Weighted cluster bounds for the ionic Hubbard model on a two-dimensional net with triangles, hexagons and two sites per cell at n = 5/3

Spin-½ electrons move on an infinite two-dimensional lattice with sites A and B in each cell. Each cell's bonds, with the far end's cell offset in brackets, are of three types:
  α: A–B, A–B(1,1)
  β: A–A(0,1)
  γ: B–B(1,1)
Each site has four bonds.

  H = −Σ_bonds t T_ij + Σ_sites [U d_i + ε n_i],

with T_ij = Σ_σ (c†_iσ c_jσ + h.c.), n_i = n_i↑ + n_i↓ and d_i = n_i↑ n_i↓. Here t = 1 and U = 3; ε = 1 on A; ε = −1 on B. There are n = 5/3 electrons per site, or 10/3 per cell, and e is the ground-state energy per site. How well do clusters of 2 to 8 sites, and stars, bound e from below?

Bounds are rounded outwards (lower ones down, upper ones up), and levels are rounded down unless marked “about”. Unless stated otherwise, gaps and percentages come from the printed numbers.

Single bonds. Sharing each site's terms equally among its bonds writes H − μ Σ n_i, with μ = 7, as a sum of two-site operators h.
  α, 2 per cell (1 = A, 2 = B): h = −T_12 + 0.75(d_1 + d_2) − 1.5 n_1 − 2 n_2. With N = 0 to 4 electrons the lowest levels are 0, −1.75 − 0.25√17 ≥ −2.7808, −5.2021, −4.5 − 0.25√17 ≥ −5.5308 and −5.5.
  β, 1 per cell (1 = A, 2 = A): h = −T_12 + 0.75(d_1 + d_2) − 1.5(n_1 + n_2). The levels are 0, −2.5, −2.625 − 0.125√265 ≥ −4.6599, −4.75 and −4.5.
  γ, 1 per cell (1 = B, 2 = B): h = −T_12 + 0.75(d_1 + d_2) − 2(n_1 + n_2). The levels are 0, −3, −3.625 − 0.125√265 ≥ −5.6599, −6.25 and −6.5.
A cell has ⟨Σ n_i⟩ = 10/3, so e ≥ [2 × (−5.5308) − 4.75 − 6.5 + 7 × 10/3]/2 ≥ 0.5108.

Stars. Give each site its own terms, with μ = 4.5, and half of each of its bonds. Its neighbours then enter through a single orbital 2, with hopping ½√(Σt²).
  A: Σt² = 4 × 1², so h = −T_12 + 3 d_1 − 3.5 n_1, with lowest levels 0, −1.75 − 0.25√65 ≥ −3.7656, −5.3525, −3.75 − 0.25√17 ≥ −4.7808 and −4 for N = 0 to 4.
  B: Σt² = 4 × 1², so h = −T_12 + 3 d_1 − 5.5 n_1, with lowest levels 0, −2.75 − 0.25√137 ≥ −5.6762, −8.6785, −6.75 − 0.25√41 ≥ −8.3508 and −8 for N = 0 to 4.
So e ≥ [−5.3525 − 8.6785 + 4.5 × 10/3]/2 = 0.4845.

Upper bounds come from trial states. Uncorrelated sites, filled at random so as to minimize just the on-site terms, have energy 5/3. A Hartree–Fock state with no appreciable local spins and about equal densities on equivalent sites gives e ≤ 1.1080. Separate strips holding 7/8 of the bonds, in matrix-product states of bond dimension 50, give e ≤ 1.2074. A gap is the distance from a lower bound to 1.1080, relative to the energy 5/3 − 1.1080 ≈ 0.5587 gained over the uncorrelated sites.

Anderson's clusters. Averaging a ground state over the lattice's symmetries keeps its energy and gives equivalent terms equal means. So if a cluster operator h has the same total coefficient, for each type of term, as one cell of H − μ Σ n_i, then 2e − (10/3)μ = ⟨h⟩, which is at least the lowest level λ of h over all sectors of particle number and Sᶻ. Each bound has its own best μ, and a cluster's means refer to a mixture of the lowest states of h with the right density. Several clusters (I, II, …) may share h, and then their λ add. In equal sharing, each of them counts once for every symmetric copy that it has per cell. The table gives the lower bound on e when each total is shared equally, and when the shares are optimized. Sites are named by position, so B10 is site B of cell (1,0).
row | sites | shape | bonds | largest sector | equal weights | optimized | gap | seconds
(a) | A00 B00 B11; A00 B00 A01 | triangle; path | 2α 1γ; 1α 1β | 9 | 0.6046 | 0.8732 | 42% | 0.2
(b) | A00 B00 A01 B11 | triangle, one dangling site | 2α 1β 1γ | 36 | 0.8615 | 0.8835 | 40% | <0.1
(c) | A00 B00 A01 B01 B11 | triangle, two dangling sites | 3α 1β 1γ | 100 | 0.8772 | 0.8897 | 39% | 0.1
(d) | A00 A01 B01 A02 B12 | triangle, two dangling sites | 2α 2β 1γ | 100 | 0.7805 | 0.9020 | 37% | <0.1
(e) | A00 B00 A01 B01 B11 B12 | two triangles | 4α 1β 2γ | 400 | 0.8944 | 0.8944 | 38% | 0.1
(f) | A00 B00 A01 A11 B11 B22 | two triangles, one dangling site | 4α 1β 2γ | 400 | 0.7324 | 0.8939 | 38% | 0.6
(g) | A00 B00 A01 B01 A11 B11 B12 | two triangles, one dangling site | 5α 1β 2γ | 1225 | 0.6917 | 0.9004 | 37% | 2
(h) | A00 B00 A10 A11 B11 A12 B22 | two triangles, two dangling sites | 4α 2β 2γ | 1225 | 0.8226 | 0.9259 | 33% | 2
(i) | A00 B00 A01 B01 A11 B11 A12 B12 | two triangles, 6-ring | 6α 2β 2γ | 4900 | 0.8785 | 0.9131 | 35% | 12
(j) | A00 B00 A10 A11 B11 A22 B22 B33 | three triangles, one dangling site | 6α 1β 3γ | 4900 | 0.6686 | 0.8999 | 37% | 12
With equal weights (d), (f), (g), (h), (i) and (j) each lose to some smaller cluster. Optimized, (d) with 5 sites beats every equal-weight row.

Number the sites as listed, from 1. Row (a) has bonds α 12 13, γ 23 in I and α 12, β 13 in II. Its optimized weights, at μ = 5.55, round to
  h on I = −1.36(T_12 + T_13)/2 − T_23 − 0.46 n_1 − 2(n_2 + n_3)/2.
  h on II = −0.64 T_12 − T_13 + 1.61 d_1 + 1.39 d_3 + 3 d_2 − 2.25 n_1 − 1.84 n_3 − 4.55 n_2.
With 0, 1, 2, … electrons the lowest levels are about 0.00, −2.46, −4.924, −4.924, −4.924, −4.922, −4.920 on I; 0.00, −4.74, −8.09, −10.32, −11.831, −11.832, −11.28 on II. The proved minima give e ≥ [−4.9239 − 11.8325 + 5.55 × 10/3]/2 = 0.8718. A separate certificate, not shown, has less rounded coefficients, and its own minima over all particle numbers give 0.8732.

Row (c) has bonds α 12 15 34, β 13, γ 25. Its optimized weights, at μ = 5.62, round to
  h = −1.41(T_12 + T_15)/2 − 0.59 T_34 − T_13 − T_25 + 1.6 d_1 + 1.4 d_3 + 0.92(d_2 + d_5)/2 + 2.08 d_4 − 2.52 n_1 − 2.1 n_3 − 2.92(n_2 + n_5)/2 − 3.7 n_4.
The levels are about 0.00, −4.08, −7.89, −11.14, −13.67, −15.30, −16.69, −16.934, −16.954, −16.954, −16.48. The proved minimum gives e ≥ [−16.9541 + 5.62 × 10/3]/2 ≥ 0.8896. A separate certificate with less rounded coefficients gives 0.8897.

Row (d) has bonds α 23 25, β 12 24, γ 35. Its optimized weights, at μ = 5.91, round to
  h = −2(T_23 + T_25)/2 − (T_12 + T_24)/2 − T_35 + 0.99(d_1 + d_4)/2 + 2.01 d_2 + 3(d_3 + d_5)/2 − 1.75(n_1 + n_4)/2 − 3.16 n_2 − 6.91(n_3 + n_5)/2.
The levels are about 0.00, −5.40, −10.34, −12.40, −14.20, −15.59, −16.59, −17.38, −17.896, −17.897, −17.64. The proved minimum gives e ≥ [−17.8973 + 5.91 × 10/3]/2 ≥ 0.9013. A separate certificate with less rounded coefficients gives 0.9020.

Row (h) has bonds α 12 15 45 47, β 34 46, γ 25 57. In its certificate, at μ = 5.44, h is the sum over rows of the coefficient times the average of the operators.
operators | equal share | mean at equal shares (uncertified) | optimized coefficient, rounded
T_ij on α bonds, total −2:
  T_12 | 1/4 | 0.24 | 0
  T_15 | 1/4 | 0.45 | −0.33
  T_45 | 1/4 | 0.62 | −0.99
  T_47 | 1/4 | 0.44 | −0.68
T_ij on γ bonds, total −1:
  T_25 | 1/2 | −0.06 | −0.01
  T_57 | 1/2 | −0.08 | −0.99
d_i on A, total 3:
  d_1 | 1/4 | 0.52 | −0.01
  d_3, d_6 | 1/2 | 0.59 | 1.04
  d_4 | 1/4 | 0.25 | 1.97
d_i on B, total 3:
  d_2 | 1/3 | 0.96 | 0
  d_5 | 1/3 | 0.83 | 2.31
  d_7 | 1/3 | 0.93 | 0.69
n_i on A, total −4.44:
  n_1 | 1/4 | 1.52 | −0.06
  n_3, n_6 | 1/2 | 1.56 | −1.52
  n_4 | 1/4 | 1.07 | −2.86
n_i on B, total −6.44:
  n_2 | 1/3 | 1.96 | 0
  n_5 | 1/3 | 1.83 | −4.74
  n_7 | 1/3 | 1.93 | −1.7
The terms that leave no choice add −(T_34 + T_46)/2.
The levels are about 0.00, −5.56, −10.12, −12.14, −13.59, −14.62, −15.30, −15.89, −16.278, −16.281, −16.286, −16.285, −16.285, −16.14, −15.76. The proved minimum gives e ≥ [−16.2861 + 5.44 × 10/3]/2 ≥ 0.9236. A separate certificate with less rounded coefficients gives 0.9259. Equal weights let ⟨n_3⟩ exceed ⟨n_4⟩ by 0.49, and the optimum brings both to about 1.41. Site 2 ends up nearly unused.

Reweighting (h) gains 0.1033, or 36% of its gap at equal weights. By the unrounded bounds of separate runs, reweighting only n_i gives 72% of that gain, only d_i gives 56% and only T_ij gives 27%. Reweighting all but n_i gives 71%, all but d_i gives 80% and all but T_ij gives 94%.

The gap 0.1821 of (h) splits among the terms of H by the difference of their uncertified means:
term | coefficient per site | mean in the bound | in the best trial state | part of the gap
T_ij on α bonds | −1 | 0.3586 | 0.3049 | 0.054
T_ij on β bonds | −0.5 | 1.1257 | 0.9571 | 0.084
T_ij on γ bonds | −0.5 | −0.0651 | −0.0218 | −0.022
d_i on A | 1.5 | 0.4575 | 0.5019 | 0.067
d_i on B | 1.5 | 0.9227 | 0.9181 | −0.007
n_i on A | 0.5 | 1.4113 | 1.4170 | 0.003
n_i on B | −0.5 | 1.9221 | 1.9164 | 0.003

Result: 0.9259 ≤ e ≤ 1.1080, a gap of 33%. The lower bound comes from the separate certificate for row (h).